Raising a lower bound a few operators at a time: two Al–H σ bonds and one empty orbital of alane with its Al–H4 bond stretched to 3.25 Å

Alane (AlH₃, SMILES [AlH3]), with its Al–H4 bond stretched from 1.55 to 3.25 Å. Bond lengths in Å: Al–H3 1.55. We keep 4 electrons in 5 atom-centred combinations of RHF/6-31G orbitals, and freeze the other 12. They are 1 = sp(Al→H3), 2 = s(H3), 3 = sp(Al→H4), 4 = s(H4), 5 = p(Al).

Let a_p and b_p remove an up and a down electron from orbital p, and E_pq = a_p†a_q + b_p†b_q. Then H = Σ h_pq E_pq + ½ Σ (pq|rs) (E_pq E_rs − δ_qr E_ps) is defined by these rounded integrals, with h_pq = h_qp and (pq|rs) = (qp|rs) = (rs|pq). Any others are set to zero. That can drop small repulsion integrals, apart from their mean field, which we add to h. With that and the rounding, this H is only a model of the active space. Energies are in millihartree.
h11 = −1007, h22 = −1219, h33 = −971, h44 = −956, h55 = −904, h12 = −285, h13 = −107, h14 = 8, h23 = 35, h24 = 1, h34 = −38
(11|11) = 390, (11|22) = 360, (11|33) = 295, (11|44) = 154, (11|55) = 308, (22|22) = 804, (22|33) = 234, (22|44) = 129, (22|55) = 252, (33|33) = 341, (33|44) = 213, (33|55) = 279, (44|44) = 597, (44|55) = 156, (55|55) = 312
(12|12) = 11, (13|13) = 35, (14|14) = 2, (15|15) = 44, (23|23) = 4, (25|25) = 2, (34|34) = 6, (35|35) = 26
(11|12) = 18, (11|13) = 18, (11|23) = −7, (11|34) = −15, (22|12) = 3, (22|13) = 5, (22|14) = 3, (22|23) = −24, (22|24) = −6, (22|34) = −13, (33|13) = 24, (33|14) = −5, (33|23) = 4, (33|34) = −5, (44|12) = −4, (44|13) = 10, (44|14) = −5, (44|23) = 4, (44|34) = −7, (55|12) = 4, (55|13) = 10, (55|34) = −8
(12|23) = −2, (13|14) = −6, (13|23) = −2, (15|25) = 2, (15|35) = 14, (15|45) = 2

E₀ is the lowest energy of this finite-basis H for N↑ = 2 up and N↓ = 2 down electrons. Write u_p = a_p†a_p and d_p = b_p†b_p for the occupations. ⟨H⟩ is linear in the moments, the expectation values of normal-ordered products, which make up the reduced density matrices (RDMs). As H is real, we can take the state to be real, so that a product and its adjoint have the same moment. We also average every state over exchanging up and down, so that ⟨d1⟩ = ⟨u1⟩ and so on. Minimizing ⟨H⟩ over all values of the moments that meet a chosen set of necessary conditions is a semidefinite program, and gives a lower bound (the variational 2-RDM method, or bootstrap).

The N-representability conditions that we impose are:
- Sum rules: ⟨(N↑ − 2)X⟩ = ⟨(N↓ − 2)X⟩ = 0, where X is 1, a_p†a_q or b_p†b_q.
- Box bounds: a product of occupations has a moment between 0 and 1, and any other moment is within ±0.5.
- ⟨A†A⟩ ≥ 0 for each single operator A that is a product of one or two creators or annihilators.
- The square O†O has ⟨O†O⟩ ≥ 0 for every real combination O of the operators in a chosen basis, so that their moment matrix ⟨A†B⟩ is positive semidefinite. It has a block for each way of changing N↑ and N↓, up to exchanging them: a†a (with b†b and 1), a†b, aa, ba, a†a†, a†b†, a and a†. Complete blocks give the P (pair), Q (hole pair) and G (particle–hole) conditions.

This H is small enough to diagonalize, so we do that first. To make a trial state, we take the main kets of the exact lowest state, and optimize and round their amplitudes. This trial state, which we don't normalize, gives an upper bound. In its kets, pq creates the singlet pair a_p†b_q† + a_q†b_p†, and pp creates a_p†b_p†.
ψ = 100|12 34⟩ + 93|22 34⟩ + 70|11 34⟩ + 60|12 44⟩ + 54|22 44⟩ + 44|11 44⟩ + 32|12 33⟩ + 31|22 33⟩ + 22|11 33⟩ − 20|11 24⟩ + 16|14 22⟩ − 12|24 33⟩ + 8|23 44⟩ + 7|24 55⟩ − 5|14 33⟩ − 4|11 23⟩ − 4|34 55⟩ + 3|13 22⟩ + 3|13 44⟩ + 3|14 55⟩ − 3|44 55⟩
Its energy is U ≈ −3301.583, and its correlation energy, counted from the determinant of its most occupied natural orbitals, is 62. The orbitals hold 0.90, 1.11, 0.89, 1.10 and 0.00 electrons. By the gap we mean U minus the lower bound, and by a gain or loss a rise or fall of the lower bound. We also solve with complete blocks beforehand, and use that bound and E₀ to judge our progress and decide when to stop.

We start with these operators in the basis:
Complete blocks: aa, ba, a†a†, a†b†
The bound is then −3311.93.

At each step we look for single operators or small groups that would rule out the current minimizer, and shortlist them, mainly by cheap estimates that use ψ. We try each candidate by solving again, and keep the one that raises the bound most per operator. Those that we show or work through are picked afterwards: the winner, and a sample that favours large gains and violations. Choices are made before rounding, and ties or very near ties are broken arbitrarily. Gains, losses and computed bounds follow from the rounded gaps, so a very small gain or loss shows as zero. Moments, matrix entries, weights and other diagnostics are each rounded from unrounded values, so they can disagree in the last digits, or show as zero when small. Numbers are computed in floating point unless they are called proved. Proved bounds are rounded outwards, and the windows between them come from the printed numbers, as do percentages. By the minimizer we mean the optimal moments, taken near their analytic centre if they aren't unique.

The dual solution is a certificate: it writes ⟨H⟩ as the bound plus nonnegative terms, such as weighted squares. A term's slack is its value in ψ, so the slacks add up to the gap and show where the bound, or ψ, falls short. In a tight certificate, an operator's square can therefore have a large weight only if the operator nearly annihilates ψ. A certificate's split into squares isn't unique, so squares that we quote in different places can come from different splits. If a square averages to −v at the minimizer, forcing it up to zero should raise the bound by about kv²/2, where k is its stiffness. A new operator often gains more than that, since it allows other squares too. One extra solve gives the stiffness of every square: 1/k = gᵀ(∇²Φ)⁻¹g, where g is the gradient of that average with respect to the independent moments, and Φ = −μ Σ log det is the interior-point solver's barrier, summed over the blocks and scalar inequalities, at the central path's point with μ = gap/200.

Step 1. The gap is 10.35. We try 12 candidates, and show 7.
Slack in each block or other part of the certificate, leaving out any that rounds to zero: aa 1.8, ba 5.8, a†a† 0.2, a†b† 2.6.
(a) The minimizer has ⟨u3⟩ = 0.432 (0.443 in ψ). For A = a4†b3 and B = a4†b4,
⟨A†A⟩ = ⟨u3⟩ − ⟨u3d4⟩ = 0.0376
⟨A†B⟩ = ⟨a3†a4⟩ − ⟨d4a3†a4⟩ = 0.1304, ⟨B†B⟩ = ⟨u4⟩ − ⟨u4d4⟩ = 0.408
So O = A − 0.3B has ⟨O†O⟩ = −0.0039, against 0.0026 in ψ.
Adding a4†b3 and a4†b4 would give the enlarged matrix the lowest eigenvalue −0.0037, whose eigenvector's square has stiffness 10000, which suggests a gain of 0.07. They gain 0.15.
(b) The minimizer has ⟨u1d2⟩ = 0.330 (0.299 in ψ), ⟨u1⟩ = 0.452, ⟨u1d1⟩ = 0.142 and ⟨d1a1†a2⟩ = 0.208. For O = a2†b1 + 0.6 a1†b1,
⟨O†O⟩ = [⟨u1⟩ − ⟨u1d2⟩] + 0.36[⟨u1⟩ − ⟨u1d1⟩] − 1.2⟨d1a1†a2⟩ = 0.1220 + 0.1116 − 0.2496 = −0.0160, against 0.0052 in ψ.
Adding a1†b1 and a2†b1 would give eigenvalue −0.012 and stiffness 20000, so we expect 1.4. They gain 1.64.
(c) The minimizer has ⟨u3⟩ = 0.4322 (0.443 in ψ), ⟨u3d3⟩ = 0.045, ⟨u3d4⟩ = 0.3947 and ⟨d3a3†a4⟩ = 0.1256. For O = a4†b3 + 0.3 a3†b3,
⟨O†O⟩ = [⟨u3⟩ − ⟨u3d4⟩] + 0.09[⟨u3⟩ − ⟨u3d3⟩] − 0.6⟨d3a3†a4⟩ = 0.0375 + 0.0348 − 0.0754 = −0.0031, against 0.0018 in ψ.
Adding a3†b3 and a4†b3 would give eigenvalue −0.0029 and stiffness 9400, so we expect 0.04. They gain 0.08.
Gains from other candidates: a1†b1 and a1†b2 → 0.79; a1†b1, a1†b3 and a2†b1 → 2.05; a1†b2 and a2†b1 → 0.35; a1†b2 and a2†b2 → 0.52.
We keep a1†b1 and a2†b1. The operator a1†b1 + 1.1 a2†b1 puts an electron into the bonding combination of sp(Al→H3) and s(H3), φ1 + 1.1φ2 (where φ_p is orbital p), which already holds 0.98 up electrons. So its square averages to only 0.016 in ψ, against 0.29 for a1†b1 alone. The new certificate has a1†b1 in the square of a2†b1 + 0.68 a1†b1, with weight 174.

Step 2. The gap is 8.71. We try 19 candidates, and show 8.
(a) The minimizer has ⟨a1†b1†b2a2⟩ = 0.1757 (0.190 in ψ; coefficient 22 in ⟨H⟩, counting every term with this moment), ⟨u1d2⟩ = 0.3125 (0.299 in ψ), ⟨u1⟩ = 0.4510, ⟨u2⟩ = 0.550, ⟨u1d1⟩ = 0.1501, ⟨a1†a2⟩ = 0.4732 and ⟨d1a1†a2⟩ = 0.2042. For O = a1†b1 − 0.7 a1†b2 + 0.6 a2†b1,
⟨O†O⟩ = [⟨u1⟩ − ⟨u1d1⟩] + 0.49[⟨u2⟩ − ⟨u1d2⟩] + 0.36[⟨u1⟩ − ⟨u1d2⟩] − 1.4[⟨a1†a2⟩ − ⟨d1a1†a2⟩] − 1.2⟨d1a1†a2⟩ + 0.84⟨a1†b1†b2a2⟩ = 0.3009 + 0.1164 + 0.0499 − 0.3766 − 0.2450 + 0.1476 = −0.0068, against 0.0037 in ψ.
Adding a1†b2 would give eigenvalue −0.0038 and stiffness 86000, so we expect 0.62. It gains 0.89.
(b) The minimizer has ⟨u5d5⟩ = 0.019 (0.002 in ψ) and ⟨u1d2⟩ = 0.313 (0.299 in ψ). For A = a5†b5, B = a2†b1 and C = a1†b1,
⟨A†A⟩ = ⟨u5⟩ − ⟨u5d5⟩ = 0
⟨A†B⟩ = −⟨a1†b5†b2a5⟩ = 0.0008, ⟨B†B⟩ = ⟨u1⟩ − ⟨u1d2⟩ = 0.1385
⟨A†C⟩ = −⟨a1†b5†b1a5⟩ = 0.0010, ⟨B†C⟩ = −⟨d1a1†a2⟩ = −0.2042, ⟨C†C⟩ = ⟨u1⟩ − ⟨u1d1⟩ = 0.3009
So O = A − 0.8B − 0.56C has ⟨O†O⟩ = −0.0024, against 0.0011 in ψ.
Adding a5†b5 would give eigenvalue −0.0012 and stiffness 12000, so we expect 0.01. It gains 0.05.
Gains from other candidates: a1†b3 → 0.41; a1†b4 → 0.19; a2†b2 → 0.09; a2†b2 and a2†b3 → 1.10; a2†b4 → 0.37; a4†b1 → 0.08.
We keep a1†b2, which moves an electron from s(H3) to sp(Al→H3) and flips its spin. The operator a1†b2 − 1.1 a1†b1 takes an electron from the antibonding combination of s(H3) and sp(Al→H3), φ2 − 1.1φ1, which holds only 0.019 down electrons. So its square averages to only 0.017 in ψ, against 0.26 for a1†b2 alone. The new certificate has a1†b2 in the square of a1†b1 + 0.78 a2†b1 − 0.53 a1†b2, with weight 193, and its cross terms with a1†b2 supply −203 of the coefficient −1140 of ⟨a1†a2⟩ in ⟨H⟩.

Step 3. The gap is 7.82. We try 23 candidates, and show 6.
Terms with most slack, taking at most one from each block: the square of b5a5 + 0.63 b3a1 + 0.63 b1a3 − 0.28 b1a1 + … with weight 48 has 1.5; the square of a1†b1† + 0.38 a1†b3† + 0.38 a3†b1† − 0.35 a2†b2† + … with weight 109 has 1.2.
The off-diagonal moments that lower the minimizer's energy most, relative to ψ, are ⟨a1†a3⟩ = 0.081 (0.069 in ψ; coefficient −428 in ⟨H⟩), ⟨a1†b1†b5a5⟩ = −0.030 (−0.011 in ψ; coefficient 88 in ⟨H⟩) and ⟨a1†b3†b5a5⟩ = −0.038 (−0.011 in ψ; coefficient 56 in ⟨H⟩).
Gains from some candidates: a1†b3, a2†b2 and a2†b3 → 0.44; a1†b3 and a2†b3 → 0.26; a1†b3, a2†b3 and a3†b3 → 0.48; a3†b4 → 0.07; a4†b3 → 0.02; a5†b5 → 0.04.
A larger group can help where its members can't. So when progress is slow, we may also add many of a block's operators at once, and repeatedly drop those that the certificate needs least. Of the groups along the way that are small enough for one step (never over 14) and keep over 15% of the gain that the pruning starts with, we take the one that gains most per operator. Blocks that are hardly violated or lack fewer than four operators are left out. A dash means that the operators added gain too little to be worth pruning, or that pruning left no such group.
block | lowest eigenvalue if complete | missing operators | gain from all | group left by pruning | its gain | per operator
a†a | −0.12 | 51 | 5.40 | 1, a2†a1, u4, d1, b1†b2, b2†b1, d3 | 1.64 | 0.23
a†b | −0.018 | 22 | 1.79 | a1†b3, a1†b4, a2†b2, a2†b3, a2†b4, a3†b2, a3†b4 | 1.19 | 0.17
We keep the constant, a2†a1, u4, d1, b1†b2, b2†b1 and d3.

Step 4. The gap is 6.18. We try 31 candidates, and show 9.
The minimizer has ⟨a1†b3†b1a4⟩ = 0.019 (0.000 in ψ; coefficient −24 in ⟨H⟩) and ⟨a1†b4†b2a3⟩ = 0.011 (−0.001 in ψ; coefficient 0 in ⟨H⟩). For A = a2†b1, B = a4†b3, C = a1†b1 and D = a4†b4,
⟨A†A⟩ = ⟨u1⟩ − ⟨u1d2⟩ = 0.147
⟨A†B⟩ = −⟨a1†b4†b2a3⟩ = −0.011, ⟨B†B⟩ = ⟨u3⟩ − ⟨u3d4⟩ = 0.050
⟨A†C⟩ = −⟨d1a1†a2⟩ = −0.206, ⟨B†C⟩ = −⟨a1†b3†b1a4⟩ = −0.019, ⟨C†C⟩ = ⟨u1⟩ − ⟨u1d1⟩ = 0.296
⟨A†D⟩ = −⟨a1†b4†b2a4⟩ = 0.004, ⟨B†D⟩ = ⟨a3†a4⟩ − ⟨d4a3†a4⟩ = 0.128, ⟨C†D⟩ = −⟨a1†b4†b1a4⟩ = 0.001, ⟨D†D⟩ = ⟨u4⟩ − ⟨u4d4⟩ = 0.41
So O = A + B + 0.7C − 0.3D has ⟨O†O⟩ = −0.038, against 0.0058 in ψ.
Adding a4†b3 and a4†b4 would give eigenvalue −0.016 and stiffness 1300, so we expect 0.17. They gain 0.18, and separately they gain 0.13 and 0.00.
Other candidates:
add | lowest eigenvector of the enlarged matrix | eigenvalue −v | eigenvector's square in ψ | k | kv²/2 | gain
a1†a3 | 0.7 d1 + 0.5 b2†b1 − 0.07 a1†a3 − 0.3 + … | −0.0013 | 0.0039 | 340000 | 0.29 | 0.24
u2 | 0.7 d1 − 0.4 u2 − 0.3 b1†b2 + 0.3 a2†a1 + … | −0.0037 | 0.0073 | 38000 | 0.26 | 0.31
u2, b4†b3 | 0.6 d1 + 0.4 d3 − 0.3 u2 − 0.3 b1†b2 + … | −0.012 | 0.0052 | 6000 | 0.43 | 0.63
a2†a4 | 0.7 d1 + 0.5 b2†b1 + 0.07 a2†a4 − 0.3 + … | −0.0013 | 0.0042 | 200000 | 0.17 | 0.21
a4†a3 | 0.7 d1 + 0.4 b2†b1 − 0.3 b1†b2 + 0.1 a4†a3 + … | −0.0014 | 0.0035 | 28000 | 0.03 | 0.07
u5 | 0.7 d1 + 0.5 b2†b1 + 0.3 u5 − 0.4 + … | −0.0014 | 0.0031 | 69000 | 0.07 | 0.15
b4†b3 | 0.7 d1 + 0.4 b2†b1 + 0.3 d3 + 0.2 b4†b3 + … | −0.0076 | 0.0042 | 6700 | 0.19 | 0.38
a4†b3 | 0.7 a1†b1 + 0.6 a2†b1 + 0.3 a4†b3 − 0.3 a1†b2 | −0.0074 | 0.0056 | 2000 | 0.05 | 0.13
We keep b4†b3, which moves an electron from sp(Al→H4) to s(H4).

Step 5. The gap is 5.80. We try 32 candidates, and show 8.
Terms with most slack: the square of b5a5 + 0.37 b3a1 + 0.37 b1a3 + 0.21 b3a3 + … with weight 69 has 1.2; the square of a1†b1† + 0.41 a1†b2† + 0.41 a2†b1† + 0.33 a1†b3† + … with weight 107 has 0.9; the square of a4a1 + 0.79 a2a1 − 0.75 a3a2 + 0.69 a3a1 + … with weight 13 has 0.5.
Off the diagonal, the energy is lowered most by ⟨a1†a3⟩ = 0.081 (0.069 in ψ; coefficient −428 in ⟨H⟩), ⟨a1†b1†b5a5⟩ = −0.031 (−0.011 in ψ; coefficient 88 in ⟨H⟩), ⟨a1†b3†b5a5⟩ = −0.039 (−0.011 in ψ; coefficient 56 in ⟨H⟩) and ⟨a1†b3†b1a3⟩ = −0.012 (0.000 in ψ; coefficient 70 in ⟨H⟩).
The minimizer has ⟨a1†b4†b2a3⟩ = 0.011 (−0.001 in ψ; coefficient 0 in ⟨H⟩) and ⟨a1†b3†b1a4⟩ = 0.017 (0.000 in ψ; coefficient −24 in ⟨H⟩). For A = a2†b1, B = a4†b3, C = a1†b1 and D = a4†b4,
⟨A†A⟩ = ⟨u1⟩ − ⟨u1d2⟩ = 0.147
⟨A†B⟩ = −⟨a1†b4†b2a3⟩ = −0.011, ⟨B†B⟩ = ⟨u3⟩ − ⟨u3d4⟩ = 0.050
⟨A†C⟩ = −⟨d1a1†a2⟩ = −0.206, ⟨B†C⟩ = −⟨a1†b3†b1a4⟩ = −0.017, ⟨C†C⟩ = ⟨u1⟩ − ⟨u1d1⟩ = 0.296
⟨A†D⟩ = −⟨a1†b4†b2a4⟩ = 0.004, ⟨B†D⟩ = ⟨a3†a4⟩ − ⟨d4a3†a4⟩ = 0.129, ⟨C†D⟩ = −⟨a1†b4†b1a4⟩ = 0.004, ⟨D†D⟩ = ⟨u4⟩ − ⟨u4d4⟩ = 0.41
So O = A + B + 0.7C − 0.3D has ⟨O†O⟩ = −0.037, against 0.0058 in ψ.
Adding a4†b3 and a4†b4 would give eigenvalue −0.016 and stiffness 1200, so we expect 0.15. They gain 0.15, and separately they gain 0.11 and 0.01.
Other candidates:
add | eigenvector | −v | in ψ | k | kv²/2 | gain
a1†a4 | 0.7 d1 + 0.5 b2†b1 − 0.05 a1†a4 − 0.3 + … | −0.00081 | 0.0030 | 300000 | 0.10 | 0.12
u2 | 0.6 d1 − 0.4 u2 − 0.3 b1†b2 + 0.3 d3 + … | −0.0040 | 0.0047 | 19000 | 0.15 | 0.25
u2, u3, d2 | 0.4 b1†b2 + 0.4 d2 − 0.4 d1 + 0.4 u2 + … | −0.0076 | 0.0051 | 13000 | 0.38 | 0.89
a3†a4 | 0.7 d1 + 0.4 b2†b1 − 0.08 a3†a4 − 0.3 + … | −0.0013 | 0.0020 | 43000 | 0.04 | 0.08
d4 | 0.6 d1 + 0.3 d3 + 0.3 d4 − 0.5 + … | −0.0011 | 0.0015 | 180000 | 0.11 | 0.20
a1†b3 | 0.8 a1†b2 − 0.6 a1†b1 + 0.1 a1†b3 + 0.09 a2†b1 | −0.0015 | 0.00094 | 94000 | 0.11 | 0.16
a4†b3, a4†b4, a5†b5 | 0.6 a4†b3 + 0.5 a1†b1 + 0.5 a2†b1 + 0.3 a5†b5 + … | −0.018 | 0.0017 | 1200 | 0.19 | 0.19
We keep u2, u3 and d2. The new certificate has u2 in the square of d2 − 0.79 b2†b1 + 0.78 b1†b2 + 0.49 u2 + …, with weight 114.

Step 6. The gap is 4.91. We try 29 candidates.
As a check, we then solve for each operator not yet in block a†a, with these gains: u1 → 0.14; a1†a2 → 0.11; a1†a3 → 0.02; a1†a4 → 0.01; a1†a5 → 0.00; a2†a3 → 0.05; a2†a4 → 0.01; a2†a5 → 0.00; a3†a1 → 0.00; a3†a2 → 0.02; a3†a4 → 0.04; a3†a5 → 0.00; a4†a1 → 0.04; a4†a2 → 0.01; a4†a3 → 0.05; a4†a5 → 0.00; a5†a1 → 0.00; a5†a2 → 0.00; a5†a3 → 0.00; a5†a4 → 0.00; u5 → 0.14; b1†b3 → 0.03; b1†b4 → 0.01; b1†b5 → 0.00; b2†b3 → 0.10; b2†b4 → 0.02; b2†b5 → 0.00; b3†b1 → 0.06; b3†b2 → 0.00; b3†b4 → 0.18; b3†b5 → 0.00; b4†b1 → 0.01; b4†b2 → 0.03; d4 → 0.30; b4†b5 → 0.00; b5†b1 → 0.00; b5†b2 → 0.00; b5†b3 → 0.00; b5†b4 → 0.00; d5 → 0.30.
The best of these is also the best of our candidates. We keep d4, which counts the down electrons in s(H4). The new certificate has d4 in the square of b1†b2 − d1 + 0.92 d2 − 0.73 b2†b1 − 0.26 d4 + …, with weight 63, and its cross terms with d4 supply −8.8 of the coefficient −16 of ⟨u4a1†a2⟩ in ⟨H⟩.

Step 7. The gap is 4.61. We try 30 candidates, and show 7.
add | eigenvector | −v | in ψ | k | kv²/2 | gain
u1 | 0.5 d1 − 0.5 u2 − 0.4 u1 − 0.3 u4 + … | −0.0015 | 0.00081 | 230000 | 0.26 | 0.33
a1†a3 | 0.5 b2†b1 − 0.4 a2†a1 − 0.4 d4 − 0.1 a1†a3 + … | −0.0018 | 0.0025 | 45000 | 0.07 | 0.08
a1†a4, a2†a4 | 0.5 a2†a4 + 0.4 a1†a4 − 0.4 a2†a1 + 0.3 b2†b1 + … | −0.0050 | 0.0037 | 16000 | 0.20 | 0.29
u5 | 0.6 d1 + 0.5 u5 + 0.3 d2 − 0.4 + … | −0.0022 | 0.0029 | 39000 | 0.09 | 0.33
a1†b3 | 0.7 a1†b1 − 0.7 a1†b2 + 0.1 a2†b1 − 0.1 a1†b3 | −0.00028 | 0.00055 | 170000 | 0.01 | 0.02
a4†b3 | 0.7 a1†b1 + 0.6 a2†b1 + 0.4 a4†b3 − 0.3 a1†b2 | −0.0091 | 0.0066 | 1600 | 0.07 | 0.14
a4†b3, a4†b4 | 0.6 a4†b3 + 0.5 a1†b1 + 0.5 a2†b1 − 0.2 a1†b2 + … | −0.020 | 0.0019 | 1200 | 0.24 | 0.21
We keep u1, which counts the up electrons in sp(Al→H3).

Step 8. The gap is 4.28. We try 30 candidates, and show 9.
Slack by part: a†a 0.34, a†b 0.06, aa 0.62, ba 1.94, a†b† 1.32.
Terms with most slack: the square of b5a5 + 0.43 b3a1 + 0.43 b1a3 + 0.34 b3a3 + … with weight 79 has 0.9; the square of a1†b1† + 0.4 a1†b2† + 0.4 a2†b1† + 0.39 a1†b3† + … with weight 85 has 0.6; the square of d1 − 0.73 u2 + 0.65 b2†b1 − 0.59 b1†b2 + … with weight 184 has 0.28.
Off the diagonal, the energy is lowered most by ⟨a1†b3†b1a3⟩ = −0.025 (0.000 in ψ; coefficient 70 in ⟨H⟩), ⟨a1†b1†b5a5⟩ = −0.026 (−0.011 in ψ; coefficient 88 in ⟨H⟩) and ⟨a1†a3⟩ = 0.0720 (0.0692 in ψ; coefficient −428 in ⟨H⟩).
add | eigenvector | −v | in ψ | k | kv²/2 | gain
a2†a4, a3†a4, b3†b4 | 0.4 b3†b4 + 0.4 b2†b1 − 0.4 a3†a4 − 0.4 a2†a1 + … | −0.023 | 0.0028 | 590 | 0.16 | 0.48
a3†a4 | 0.5 d4 + 0.4 a2†a1 + 0.3 u4 + 0.2 a3†a4 + … | −0.0075 | 0.0032 | 6900 | 0.19 | 0.22
b1†b3 | 0.5 d1 − 0.5 u2 + 0.4 a2†a1 − 0.1 b1†b3 + … | −0.00082 | 0.00091 | 160000 | 0.05 | 0.12
b2†b3 | 0.6 d2 − 0.5 b2†b1 − 0.3 u3 + 0.09 b2†b3 + … | −0.00058 | 0.00033 | 250000 | 0.04 | 0.08
b3†b4 | 0.4 d2 + 0.4 b1†b2 − 0.4 d4 − 0.2 b3†b4 + … | −0.011 | 0.0035 | 4500 | 0.27 | 0.34
a2†b2, a4†b3, a4†b4 | 0.7 a4†b3 + 0.5 a2†b1 + 0.4 a1†b1 − 0.3 a1†b2 + … | −0.023 | 0.0010 | 1000 | 0.26 | 0.24
a3†b3 | 0.7 a1†b1 + 0.6 a2†b1 − 0.4 a1†b2 − 0.05 a3†b3 | −0.00084 | 0.0015 | 120000 | 0.04 | 0.07
a3†b3, a4†b3 | 0.6 a4†b3 + 0.5 a1†b1 + 0.5 a2†b1 − 0.2 a1†b2 + … | −0.015 | 0.0019 | 950 | 0.11 | 0.14
a4†b3, a4†b4 | 0.7 a4†b3 + 0.5 a1†b1 + 0.5 a2†b1 − 0.2 a1†b2 + … | −0.021 | 0.0020 | 1300 | 0.29 | 0.23
We keep b3†b4, which moves an electron from s(H4) to sp(Al→H4).

Step 9. The gap is 3.94. We try 30 candidates, and show 10.
add | eigenvector | −v | in ψ | k | kv²/2 | gain
a1†a3 | 0.5 u2 − 0.4 d4 − 0.4 a2†a1 − 0.1 a1†a3 + … | −0.0011 | 0.00082 | 150000 | 0.09 | 0.18
a2†a3 | 0.6 u2 − 0.4 a2†a1 − 0.3 d4 + 0.1 a2†a3 + … | −0.0011 | 0.00059 | 180000 | 0.11 | 0.20
a2†a3, b1†b3 | 0.6 u2 − 0.5 a2†a1 − 0.3 d1 + 0.3 b2†b1 + … | −0.0024 | 0.00052 | 120000 | 0.35 | 0.49
b1†b3, b2†b3 | 0.4 d1 − 0.4 b1†b3 − 0.4 b2†b3 − 0.4 b1†b2 + … | −0.0036 | 0.0017 | 32000 | 0.21 | 0.42
b1†b4 | 0.5 u4 − 0.5 d1 − 0.4 d2 + 0.04 b1†b4 + … | −0.00039 | 0.00083 | 1000000 | 0.08 | 0.14
b2†b3 | 0.6 d2 − 0.5 b2†b1 + 0.4 a2†a1 + 0.1 b2†b3 + … | −0.0011 | 0.00054 | 210000 | 0.13 | 0.19
b4†b1 | 0.6 d4 + 0.4 u4 − 0.4 b2†b1 + 0.05 b4†b1 + … | −0.00051 | 0.00078 | 140000 | 0.02 | 0.08
a2†b2, a4†b3, a4†b4 | 0.6 a4†b3 + 0.5 a2†b1 + 0.4 a1†b1 − 0.3 a1†b2 + … | −0.022 | 0.0009 | 1000 | 0.24 | 0.23
a4†b3 | 0.7 a1†b1 + 0.6 a2†b1 + 0.4 a4†b3 − 0.3 a1†b2 | −0.0077 | 0.0061 | 1700 | 0.05 | 0.12
a4†b3, a4†b4 | 0.6 a4†b3 + 0.5 a1†b1 + 0.5 a2†b1 − 0.2 a1†b2 + … | −0.020 | 0.0019 | 1200 | 0.24 | 0.21
We keep a2†a3 and b1†b3.

Step 10. The gap is 3.45. We try 29 candidates, and show 9.
(a) The minimizer has ⟨a1†b4†b2a3⟩ = 0.024 (−0.001 in ψ; coefficient 0 in ⟨H⟩), ⟨u1⟩ = 0.450, ⟨u3⟩ = 0.439, ⟨u1d1⟩ = 0.154, ⟨u1d2⟩ = 0.301, ⟨u3d4⟩ = 0.396, ⟨d1a1†a2⟩ = 0.209 and ⟨a1†b3†b1a4⟩ = 0.009. For O = a2†b1 + 0.7 a1†b1 + 0.6 a4†b3,
⟨O†O⟩ = [⟨u1⟩ − ⟨u1d2⟩] + 0.49[⟨u1⟩ − ⟨u1d1⟩] + 0.36[⟨u3⟩ − ⟨u3d4⟩] − 1.4⟨d1a1†a2⟩ − 1.2⟨a1†b4†b2a3⟩ − 0.84⟨a1†b3†b1a4⟩ = 0.1490 + 0.1450 + 0.0155 − 0.2926 − 0.0288 − 0.0076 = −0.0195, against 0.018 in ψ.
Adding a4†b3 would give eigenvalue −0.013 and stiffness 1200, so we expect 0.10. It gains 0.15.
(b) The minimizer has ⟨a1†b4†b2a3⟩ = 0.024 (−0.001 in ψ; coefficient 0 in ⟨H⟩). For A = a4†b3, B = a2†b1, C = a1†b1 and D = a4†b4,
⟨A†A⟩ = ⟨u3⟩ − ⟨u3d4⟩ = 0.044
⟨A†B⟩ = −⟨a1†b4†b2a3⟩ = −0.024, ⟨B†B⟩ = ⟨u1⟩ − ⟨u1d2⟩ = 0.149
⟨A†C⟩ = −⟨a1†b3†b1a4⟩ = −0.009, ⟨B†C⟩ = −⟨d1a1†a2⟩ = −0.209, ⟨C†C⟩ = ⟨u1⟩ − ⟨u1d1⟩ = 0.30
⟨A†D⟩ = ⟨a3†a4⟩ − ⟨d4a3†a4⟩ = 0.130, ⟨B†D⟩ = −⟨a1†b4†b2a4⟩ = 0.001, ⟨C†D⟩ = −⟨a1†b4†b1a4⟩ = 0.00, ⟨D†D⟩ = ⟨u4⟩ − ⟨u4d4⟩ = 0.41
So O = A + 0.9B + 0.6C − 0.3D has ⟨O†O⟩ = −0.049, against 0.0057 in ψ.
Adding a4†b3 and a4†b4 would give eigenvalue −0.025 and stiffness 1100, so we expect 0.34. They gain 0.24, and separately they gain 0.15 and 0.00.
Gains from other candidates: a1†a4, a2†a4 and b2†b3 → 0.13; a4†a3 → 0.01; b1†b4 and b2†b4 → 0.09; b2†b3 → 0.03; a2†b2, a4†b3 and a4†b4 → 0.24; a3†b4 → 0.00; a5†b5 → 0.06.
We keep a4†b3, which moves an electron from sp(Al→H4) to s(H4) and flips its spin.

Step 11. The gap is 3.30. We try 29 candidates, and show 9.
add | eigenvector | −v | in ψ | k | kv²/2 | gain
a1†a2 | 0.5 u2 + 0.4 d2 − 0.3 b2†b1 + 0.3 a1†a2 + … | −0.00030 | 0.00075 | 110000 | <0.01 | 0.03
a3†a2 | 0.6 a2†a1 + 0.5 u1 − 0.4 b1†b2 + 0.05 a3†a2 + … | −0.00032 | 0.00064 | 290000 | 0.01 | 0.04
a4†a1 | 0.5 a2†a1 − 0.5 d2 − 0.4 b1†b2 − 0.05 a4†a1 + … | −0.00029 | 0.00085 | 200000 | 0.01 | 0.03
b2†b3 | 0.5 d2 + 0.4 b1†b2 − 0.4 a2†a1 + 0.2 b2†b3 + … | −0.00023 | 0.0012 | 210000 | 0.01 | 0.02
b4†b1 | 0.5 u4 − 0.5 d1 + 0.5 d4 + 0.07 b4†b1 + … | −0.00062 | 0.00062 | 340000 | 0.07 | 0.17
b4†b1, b4†b2 | 0.4 d2 + 0.4 u2 + 0.4 b1†b2 − 0.4 b2†b1 + … | −0.0014 | 0.0013 | 80000 | 0.08 | 0.36
a2†b2, a3†b3, a4†b4 | 0.5 a4†b4 + 0.5 a3†b3 − 0.4 a2†b1 + 0.4 a2†b2 + … | −0.036 | 0.0018 | 370 | 0.24 | 0.11
a3†b3, a4†b4 | 0.6 a1†b1 − 0.5 a4†b4 + 0.5 a2†b1 − 0.4 a3†b3 + … | −0.025 | 0.0045 | 540 | 0.17 | 0.10
a4†b4 | 0.6 a4†b3 + 0.5 a1†b1 + 0.5 a2†b1 − 0.2 a4†b4 + … | −0.011 | 0.0025 | 2500 | 0.15 | 0.09
We keep b4†b1 and b4†b2. The operator b4†b2 − 1.1 b4†b1 takes an electron from the antibonding combination of s(H3) and sp(Al→H3), φ2 − 1.1φ1, which holds only 0.019 down electrons. So its square averages to only 0.029 in ψ, against 0.25 for b4†b2 alone.

Step 12. The gap is 2.944. We try 29 candidates, and show 6.
Slack by part: a†a 0.42, a†b 0.07, aa 0.15, ba 1.20, a†b† 1.10.
Terms with most slack: the square of b5a5 + 0.41 b3a1 + 0.41 b1a3 + 0.28 b3a3 + … with weight 85 has 0.6; the square of a1†b1† + 0.57 a1†b2† + 0.57 a2†b1† + 0.35 a2†b2† + … with weight 104 has 0.5.
Off the diagonal, the energy is lowered most by ⟨a1†b3†b1a3⟩ = −0.024 (0.000 in ψ; coefficient 70 in ⟨H⟩), ⟨a1†b1†b5a5⟩ = −0.022 (−0.011 in ψ; coefficient 88 in ⟨H⟩), ⟨a1†b3†b5a5⟩ = −0.022 (−0.011 in ψ; coefficient 56 in ⟨H⟩) and ⟨a3†b3†b5a5⟩ = −0.008 (−0.002 in ψ; coefficient 52 in ⟨H⟩).
add | eigenvector | −v | in ψ | k | kv²/2 | gain
a3†a4 | 0.5 b2†b1 − 0.4 a2†a1 − 0.3 a3†a4 − 0.3 d2 + … | −0.0046 | 0.0014 | 2300 | 0.024 | 0.061
a4†a3 | 0.5 a4†a3 − 0.4 b2†b1 + 0.4 a2†a1 − 0.4 b4†b3 + … | −0.0039 | 0.00062 | 4900 | 0.037 | 0.058
a2†b2, a3†b3, a4†b4 | 0.5 a4†b4 + 0.5 a3†b3 − 0.5 a2†b1 + 0.4 a2†b2 + … | −0.035 | 0.0018 | 410 | 0.25 | 0.138
a3†b3 | 0.6 a2†b1 + 0.6 a1†b1 − 0.4 a4†b3 − 0.2 a3†b3 + … | −0.00082 | 0.0012 | 6500 | 0.002 | 0.007
a3†b3, a4†b4 | 0.5 a1†b1 − 0.5 a4†b4 + 0.5 a2†b1 − 0.4 a3†b3 + … | −0.026 | 0.0044 | 630 | 0.21 | 0.120
a4†b4 | 0.6 a4†b3 + 0.5 a1†b1 + 0.5 a2†b1 − 0.2 a4†b4 + … | −0.011 | 0.0023 | 3000 | 0.18 | 0.109
We keep a4†b4, which flips the spin in s(H4). To see why a4†b3 and a4†b4 go together, note that a4†b3|12 33⟩ = a4†b4|12 34⟩. These kets have amplitudes 32 and 100 in ψ, so they cancel in a4†b3 − 0.32 a4†b4. Its square averages to 0.0024 in ψ, against 0.044 for a4†b3 alone. The new certificate has a4†b4 in the square of a1†b1 + 0.92 a2†b1 − 0.39 a1†b2 + 0.37 a4†b3 − 0.08 a4†b4, with weight 18, and its cross terms with a4†b4 supply 2.9 of the coefficient 4 of ⟨a1†b4†b1a4⟩ in ⟨H⟩.

With 23 operators added, the bound is −3304.418 and the gap is 2.835. We stop here to keep the program small.

To judge what completing one block would gain, we can add up kv²/2 over the negative eigenvectors that it would have at the last minimizer:
block | lowest eigenvalue | Σ kv²/2 | gain
a†a | −0.012 | 0.17 | 0.843
a†b | −0.013 | 0.14 | 0.454
Completing every block, which gives all of P, Q and G, would leave a gap of 1.739. Adding the T1 and T2 conditions as well, ⟨O†O + OO†⟩ ≥ 0 for every cubic O, would leave 0.241.

To see which of the first 11 choices still matter, we take each out of the final basis in turn:
operators | gain when added | loss if removed now
a1†b1, a2†b1 | 1.64 | 0.34
a1†b2 | 0.89 | 0.031
1, a2†a1, u4, d1, b1†b2, b2†b1, d3 | 1.64 | 3.89
b4†b3 | 0.38 | 0.74
u2, u3, d2 | 0.89 | 1.78
d4 | 0.30 | 0.45
u1 | 0.33 | 0.51
b3†b4 | 0.34 | 0.64
a2†a3, b1†b3 | 0.49 | 0.55
a4†b3 | 0.15 | 0.34
b4†b1, b4†b2 | 0.36 | 0.37

Call an orbital full if it holds over 1.5 electrons in ψ, empty if under 0.5, and otherwise half-full. This is what the bound loses when a whole class of operators is taken out of the basis, leaving aside the constant and any linear operators:
takes electrons from | puts them into | operators | loss
half-full | half-full | 22 | 7.51
half-full, half-full | – | 22 | 65.0
empty, half-full | – | 12 | 69.4
empty, empty | – | 1 | 44.8
– | half-full, half-full | 22 | 20.83
– | empty, half-full | 12 | 0.000
– | empty, empty | 1 | 1.44

The sum-of-squares certificate for the conditions that we chose, rounded to rational numbers and verified in exact arithmetic, proves E₀ ≥ −3304.418. These are some of its main squares:
weight | operator | slack
283 | b2a2 − 0.48 b2a1 − 0.48 b1a2 + 0.08 b3a1 + … | 0.04
248 | a2†b2† + 0.43 a1†b2† + 0.43 a2†b1† + 0.18 a1†b1† + … | 0.34
216 | d1 − 0.88 u2 − 0.62 u4 + 0.49 d3 + … | 0.15
104 | a2†a1 − 0.59 u2 − 0.54 b2†b1 − 0.37 b1†b2 + … | 0.12
94 | d2 − 0.88 u4 − 0.51 b2†b1 + 0.48 b1†b2 + … | 0.15
79 | b1a2 − b2a1 − 0.17 b3a2 + 0.17 b2a3 + … | 0.02
The operator b2a2 − 1.1 b1a2 takes an electron from the antibonding combination of s(H3) and sp(Al→H3), φ2 − 1.1φ1, which holds only 0.019 down electrons. So its square averages to only 0.016 in ψ, against 0.26 for b2a2 alone.

With the trial state, we have proved −3304.418 ≤ E₀ ≤ −3301.582, a window of 2.836, or 4.6% of ψ's correlation energy. Our earlier diagonalization gave E₀ ≈ −3301.823, so the lower bound is off by 2.595 and the upper by 0.241.